Cutting a 12-site piece of the triangular lattice into fragments: lower bounds in the attractive Hubbard model

The sites, with one orbital each, lie on a triangular grid:

   1   2   3   4   5   6
 7   8   9  10      11  12

The 19 nearest-neighbour bonds are 1–2–3–4–5–6, 7–8–9–10, 11–12, 1–7, 1–8, 2–8, 2–9, 3–9, 3–10, 4–10, 5–11, 6–11 and 6–12. The Hamiltonian is H = −t Σ hᵢⱼ + U Σ nᵢ↑nᵢ↓, where hᵢⱼ = Σσ (c†ᵢσ cⱼσ + h.c.) hops along a bond. Here t = 1 and U = −6, so energies are in units of t.

We bound E₀, the lowest energy of this finite lattice model with 10 electrons, using interacting pieces of at most six sites.

Bounds are rounded outwards (lower ones down, upper ones up). Gaps and percentages come from the printed numbers.

From above, the best determinant found gives −35.353 and a Lanczos vector of spin 0 over 627,264 determinants gives E₀ ≤ −37.209, with a hopping energy of −12.8. For a lower bound, put xᵢ = nᵢ − 1 and qᵢ = xᵢ²/2. Since Σxᵢ = −2, the on-site terms equal −6Σqᵢ + 6, and any multiple μ(Σxᵢ + 2) can be subtracted. If H is cut into pieces, E₀ is at least the sum of their lowest eigenvalues, each taken over all electron numbers N and spins S (Anderson's bound).

Start with the bonds. Each term is shared equally among those of the 19 pieces that contain it. Here μ = −1.2, which leaves a constant of 8.4. Like pieces share a row.

piece | how many | N, S | energy ≥
−h₁₂ − 2q₁ − 1.5q₂ + 0.4x₁ + 0.3x₂ | 5 | 2, 0 | −3.064
−h₁₇ − 2q₁ − 3q₇ + 0.4x₁ + 0.6x₇ | 3 | 2, 0 | −3.636
−h₂₃ − 1.5(q₂ + q₃) + 0.3(x₂ + x₃) | 5 | 2, 0 | −2.887
−h₄₅ − 2(q₄ + q₅) + 0.4(x₄ + x₅) | 5 | 2, 0 | −3.237
−h₇₈ − 3q₇ − 1.5q₈ + 0.6x₇ + 0.3x₈ | 1 | 2, 0 | −3.475

So E₀ ≥ 8.4 − 5×3.064 − 3×3.636 − 5×2.887 − 5×3.237 − 3.475 = −51.923. The pieces' ground states disagree: ⟨q₈⟩ is 0.338 in {2, 8} but 0.381 in {7, 8} (the symmetry-averaged trial state has 0.410). Moving a little of a term to the piece where it contributes the higher energy raises the sum.

The next table tunes the shares, then adds a free-electron piece that spans the whole graph (its minimum is −Σ|one-electron levels|), and then lets overlapping pieces trade terms Sᵢ·Sⱼ, xᵢxⱼ and longer hops that cancel in the sum. Each entry has its own tuned μ. A piece that lies inside a larger one is dropped. A linking piece is a bond that those rings miss, with its neighbours if that makes at most six.

pieces | how many | sites in each | equal | tuned | free piece | trades | gap/hopping energy | seconds
bonds | 19 | 2 | −51.62 | −50.75 | −44.68 | −44.68 | 58% | 2.8
stars (a site and its neighbours) | 7 | 4–5 | −39.53 | −38.22 | −38.22 | −38.07 | 6.7% | 3.9
connected triples | 28 | 3 | −45.07 | −42.56 | −41.80 | −41.41 | 33% | 6.8
connected sets of four | 40 | 4 | −43.86 | −39.07 | −39.07 | −38.88 | 13% | 43
fused triangles (joined in pairs where they share a bond) with linking pieces | 7 | 4–6 | −39.84 | −38.96 | −38.96 | −38.82 | 13% | 5.7

For the stars, the three steps remove 56%, 0% and 6% of the equal shares' gap. The stars end above the fused triangles with linking pieces, although the latter have up to six sites.

Here is a whole certificate on the stars, with the shares from the column “tuned” rounded. Here μ = 0.08, which leaves a constant of 5.84. A piece's slack is its mean in the trial state less its bound.

piece | copies | N, S | energy ≥ | slack
−0.24h₁₂ − 0.07h₁₈ − 0.23h₂₃ − 0.26h₂₈ − 0.31h₂₉ − 0.09h₃₉ − 0.19h₈₉ − 0.1q₁ − 2.96q₂ + 0.07q₃ − 0.57q₈ − 1.05q₉ + 0.03x₁ − 0.03x₂ + 0.02x₃ − 0.02x₈ − 0.05x₉ | 1 | 3, 1/2 | −2.880 | 0.128
−0.76h₁₂ − (h₁₇ + h₇₈) − 0.93h₁₈ − 0.61h₂₈ − 0.14h₂₉ − 0.52h₈₉ − 5.9q₁ − 1.57q₂ − 6q₇ − 5.52q₈ + 0.21q₉ − 0.11x₁ − 0.02x₂ − 0.08x₇ − 0.09x₈ + 0.04x₉ | 1 | 4, 0 | −11.395 | 0.115
−0.51h₂₃ − 0.14h₂₉ − 0.71h₃₄ − 0.59h₃₉ − 0.88h₃,₁₀ − 0.62h₄,₁₀ − 0.69h₉,₁₀ + 0.18q₂ − 5.49q₃ − 1.47q₄ − 1.68q₉ − 5.45q₁₀ + 0.04x₂ − 0.07x₃ − 0.04(x₄ + x₉) − 0.12x₁₀ | 1 | 4, 0 | −8.683 | 0.222
−0.26h₂₃ − 0.13h₂₈ − 0.41h₂₉ − 0.32h₃₉ − 0.1h₃,₁₀ − 0.29h₈₉ − 0.31h₉,₁₀ − 1.65q₂ − 0.66q₃ + 0.09q₈ − 3.48q₉ − 0.09q₁₀ − 0.07x₂ − 0.03(x₃ + x₉) + 0.03x₈ + 0.04x₁₀ | 1 | 3, 1/2 | −3.671 | 0.156
−0.29h₃₄ − 0.02h₃,₁₀ − 0.44h₄₅ − 0.38h₄,₁₀ + 0.08q₃ − 4.05q₄ − 0.62q₅ − 0.46q₁₀ − 0.04x₄ | 1 | 3, 1/2 | −3.078 | 0.163
−0.56h₄₅ − 0.44(h₅₆ + h₅,₁₁) − 0.07h₆,₁₁ − 0.48q₄ − 5.65q₅ − 0.36(q₆ + q₁₁) − 0.09x₅ | 1 | 2, 0 | −4.142 | 0.200
−0.56(h₅₆ + h₅,₁₁) − 0.93h₆,₁₁ − (h₆,₁₂ + h₁₁,₁₂) + 0.27q₅ − 5.64(q₆ + q₁₁) − 6q₁₂ + 0.01x₅ − 0.08(x₆ + x₁₁ + x₁₂) | 1 | 3, 1/2 | −10.228 | 0.043

So E₀ ≥ 5.84 − 2.880 − 11.395 − 8.683 − 3.671 − 3.078 − 4.142 − 10.228 = −38.237. The slacks add up to 1.027, which is this certificate's gap up to rounding, and 22% of that lies in the piece on {2, 3, 4, 9, 10}. The best entry in the table of all the cuts gives −38.07 ≤ E₀ ≤ −37.209.